A particle in a wavy disc with the harmonics 3 and 5

A hard wall follows (1.25ρ cos t, ρ sin t), with ρ = 1 + 0.15 cos 3t + 0.05 cos 5t. Bound the lowest eigenvalue λ of the continuum −∇² inside.

Bounds, including those on the sums u and v, are rounded outwards (lower ones down, upper ones up). Percentages come from the printed bounds.

The area is 1.265625π, so Faber–Krahn gives λ ≥ 4.569. In polar coordinates, these two sums solve −∇²ψ = k²ψ exactly, for k = 2.17 and 2.33:

u = J₀(2.17r) − 0.12 J₁(2.17r) cos θ + 0.33 J₂(2.17r) cos 2θ + 0.72 J₃(2.17r) cos 3θ + 0.33 J₄(2.17r) cos 4θ + 3.6 J₅(2.17r) cos 5θ
v = J₀(2.33r) − 0.12 J₁(2.33r) cos θ + 0.09 J₂(2.33r) cos 2θ + 0.58 J₃(2.33r) cos 3θ − 0.17 J₄(2.33r) cos 4θ + 2 J₅(2.33r) cos 5θ

Along the part of the wall that symmetry doesn't repeat, with each term rounded to four decimals and left out if that gives zero:

t | r, θ | u on the wall | v on the wall
0° | 1.500, 0.0° | −0.3340 − 0.0287 + 0.1587 + 0.2533 + 0.0553 + 0.2170 = 0.3216 | −0.3794 − 0.0167 + 0.0413 + 0.2240 − 0.0346 + 0.1600 = −0.0054
15° | 1.382, 12.1° | −0.2595 − 0.0398 + 0.1463 + 0.1792 + 0.0289 + 0.0761 = 0.1312 | −0.3252 − 0.0297 + 0.0396 + 0.1618 − 0.0183 + 0.0568 = −0.1150
30° | 1.141, 24.8° | −0.0361 − 0.0548 + 0.0947 + 0.0411 − 0.0038 − 0.0375 = 0.0036 | −0.1237 − 0.0495 + 0.0272 + 0.0385 + 0.0024 − 0.0286 = −0.1337
45° | 0.972, 38.7° | 0.1616 − 0.0532 + 0.0273 − 0.0463 − 0.0122 − 0.0315 = 0.0457 | 0.0749 − 0.0512 + 0.0080 − 0.0441 + 0.0081 − 0.0243 = −0.0286
60° | 0.935, 54.2° | 0.2078 − 0.0404 − 0.0373 − 0.0916 − 0.0094 + 0.0004 = 0.0295 | 0.1230 − 0.0393 − 0.0111 − 0.0876 + 0.0063 + 0.0003 = −0.0084
75° | 0.960, 71.5° | 0.1764 − 0.0217 − 0.0977 − 0.0846 + 0.0036 + 0.0306 = 0.0066 | 0.0902 − 0.0210 − 0.0289 − 0.0807 − 0.0024 + 0.0236 = −0.0192
90° | 1.000, 90.0° | 0.1271 − 0.1284 + 0.0150 = 0.0137 | 0.0394 − 0.0377 − 0.0099 = −0.0082
105° | 1.078, 108.5° | 0.0350 + 0.0203 − 0.1108 + 0.1109 + 0.0053 − 0.0519 = 0.0088 | −0.0536 + 0.0188 − 0.0322 + 0.1045 − 0.0035 − 0.0397 = −0.0057
120° | 1.202, 125.8° | −0.1002 + 0.0329 − 0.0478 + 0.1625 − 0.0224 − 0.0013 = 0.0237 | −0.1848 + 0.0288 − 0.0135 + 0.1508 + 0.0145 − 0.0010 = −0.0052
135° | 1.292, 141.3° | −0.1865 + 0.0383 + 0.0346 + 0.0862 − 0.0319 + 0.1130 = 0.0537 | −0.2635 + 0.0314 + 0.0096 + 0.0790 + 0.0205 + 0.0850 = −0.0380
150° | 1.244, 155.2° | −0.1423 + 0.0481 + 0.1005 − 0.0493 − 0.0050 + 0.0550 = 0.0070 | −0.2238 + 0.0410 + 0.0282 − 0.0454 + 0.0032 + 0.0416 = −0.1552
165° | 1.088, 167.9° | 0.0231 + 0.0620 + 0.1278 − 0.1108 + 0.0133 − 0.0267 = 0.0887 | −0.0655 + 0.0573 + 0.0370 − 0.1043 − 0.0087 − 0.0204 = −0.1046
180° | 1.000, 180.0° | 0.1271 + 0.0672 + 0.1284 − 0.1131 + 0.0150 − 0.0370 = 0.1876 | 0.0394 + 0.0641 + 0.0377 − 0.1075 − 0.0099 − 0.0284 = −0.0046

A fine grid with a bound on the second derivative proves u ≥ 0.0033 and v ≤ −0.0044 on the whole wall. As v(0) = 1, a nodal domain of v lies inside, so λ ≤ 2.33² = 5.4289. If u were negative somewhere inside, that nodal domain would have the level 2.17², and so by Faber–Krahn an area of at least 1.228π. For r ≤ 0.2, |Jₘ(x)| ≤ (x/2)ᵐ/m! gives u ≥ J₀(0.434) − 0.036 > 0. The remaining area 1.225625π is too small. So u is positive, and by Barta λ ≥ 2.17² = 4.7089. Linear programs for the coefficients, which must leave a margin for the gaps in the grid, give:

highest order | lower | upper | gap/upper | time
0 | 2.57 | 6.64 | 61% | 0.1 s
1 | 2.98 | 6.29 | 53% | 0.2 s
2 | 3.84 | 6.26 | 39% | 0.4 s
4 | 4.48 | 5.57 | 20% | 0.7 s
7 | 4.79 | 5.31 | 9.8% | 0.9 s
11 | 4.96 | 5.15 | 3.7% | 1.2 s
17 | 5.007 | 5.103 | 1.9% | 1.3 s

The best lower bound, 5.007, beats Faber–Krahn by 9.6%.